How low can the lattice energy of rigid-ion Cs₃N be, over all crystal structures?

Ions are modelled as classical hard spheres with central point charges: Cs⁺ of radius 1.7 Å and N³⁻ of radius 1.45 Å. Two ions that don't overlap have the energy Z_i Z_j/r, with r in Å, so the unit is e²/(4πε₀ Å), about 14.4 eV. The radii only define a model, which needn't reproduce a real compound. Bound E₀, the infimum of the Ewald energy per formula unit over all periodic arrangements with the composition Cs₃N, at any density and with any cell.

Bounds are rounded outwards (lower ones down, upper ones up). Gaps and the bounds on M come from the printed energy bounds.

Onsager spreads each charge over its ion's surface. By Newton's theorem no pair energy changes, and the total with the self-energies Z²/(2R) is a nonnegative field energy. So E₀ ≥ −(3/1.7 + 9/1.45)/2 ≈ −(1.7647 + 6.2069)/2 ≥ −3.986. Shells of like sign may overlap, since that only lowers their repulsion. So the cations' shells can grow by δ if the anions' shrink by δ. The best δ solves 3/(1.7 + δ)² = 9/(1.45 − δ)², and δ = −0.55 gives E₀ ≥ −(3/1.15 + 9/2)/2 ≈ −(2.6087 + 4.5)/2 ≥ −3.555.

The contact distances are Cs–Cs 3.4, Cs–N 3.15, N–N 2.9, and the radius ratio is 1.17. Each structure type (or its antitype) below has its free parameters tuned within a range and is shrunk until ions touch. Only the nearest shells are listed.
type | N around Cs | touching, to 0.5% | volume (Å³) | E, at most
Y(OH)₃ (c/a = 0.61) | 3 at 3.15, 1 at 5.02 | Cs–Cs, Cs–N | 139 | −2.999
Na₃As (c/a = 1.78) | 1.67 at 3.15–3.16, 2 at 3.58 | Cs–Cs, Cs–N | 126 | −2.934
ReO₃ | 2 at 3.15, 8 at 7.04 | Cs–N | 250 | −2.842
Li₃N (c/a = 1.07) | 0.67 at 3.15, 2 at 3.40 | Cs–Cs, Cs–N | 189 | −2.818
BiF₃ | 2.67 at 3.40, 2 at 3.93 | Cs–Cs | 121 | −2.817
AuCu₃ | 4 at 3.40, 8 at 5.89 | Cs–Cs | 111 | −2.813
The first is P6₃/m with a = 8.071 and c/a = 0.61, N at (1/3, 2/3, 1/4), Cs at (0.42, 0.327, 1/4).
The Y(OH)₃ type lies 0.556 above the better smearing bound. No shells overlap in it, so all of that is field energy.

More generally, replace each pair energy by a smooth h_ij(r) that is no larger beyond contact. If the matrix of Fourier transforms ĥ_ij(k) is positive semidefinite, the sum of h over all pairs and self-pairs is a sum of squares over k, so E₀ ≥ −[3h_CsCs(0) + h_NN(0)]/2. A semidefinite program takes h_ij as a Gaussian-smoothed pair energy plus a polynomial in r² times a Gaussian, and interval arithmetic verifies it. Its dual is the relaxed optimum, a set of neighbour shells (uncertified, and counted only above 0.02 neighbours) that no crystal need have. Gaps are relative to the best lattice energy found.
method | N touching Cs | h_CsCs(0), h_NN(0) | lower bound | gap | seconds (per Gaussian width)
ionic radii | – | 0.588, 6.207 | −3.986 | 33% | –
shifted radii | – | 0.870, 4.500 | −3.555 | 19% | –
degree 3 | 4.14 | 0.946, 3.582 | −3.210 | 7.0% | 0.1
degree 7 | 3.81 | 0.8824, 3.6389 | −3.144 | 4.8% | 0.2
degree 15 | 3.78 | 0.8823, 3.6274 | −3.138 | 4.6% | 0.5
degree 23 | 3.78 | 0.883, 3.625 | −3.137 | 4.6% | 0.99
So −3.137 ≤ E₀ ≤ −2.999.

nearest shells | relaxed optimum | Y(OH)₃ type
Cs around Cs | 10.1 at 3.40, 17.6 at 5.38 | 2 at 3.40, 2 at 3.45
N around Cs | 3.78 at 3.15, 5.01 at 5.33 | 3 at 3.15, 1 at 5.02
N around N | 13.4 at 5.23, 21.6 at 8.49 | 2 at 4.92, 6 at 5.27
Without the hard cores between like charges, the bound falls to −3.197, and the optimum has Cs–Cs pairs at 3.09.

Write E = −3M/3.15, so that M is the Madelung constant at the contact distance. The Y(OH)₃ type has M ≥ 3.148, and no arrangement of these ions has M > 3.294.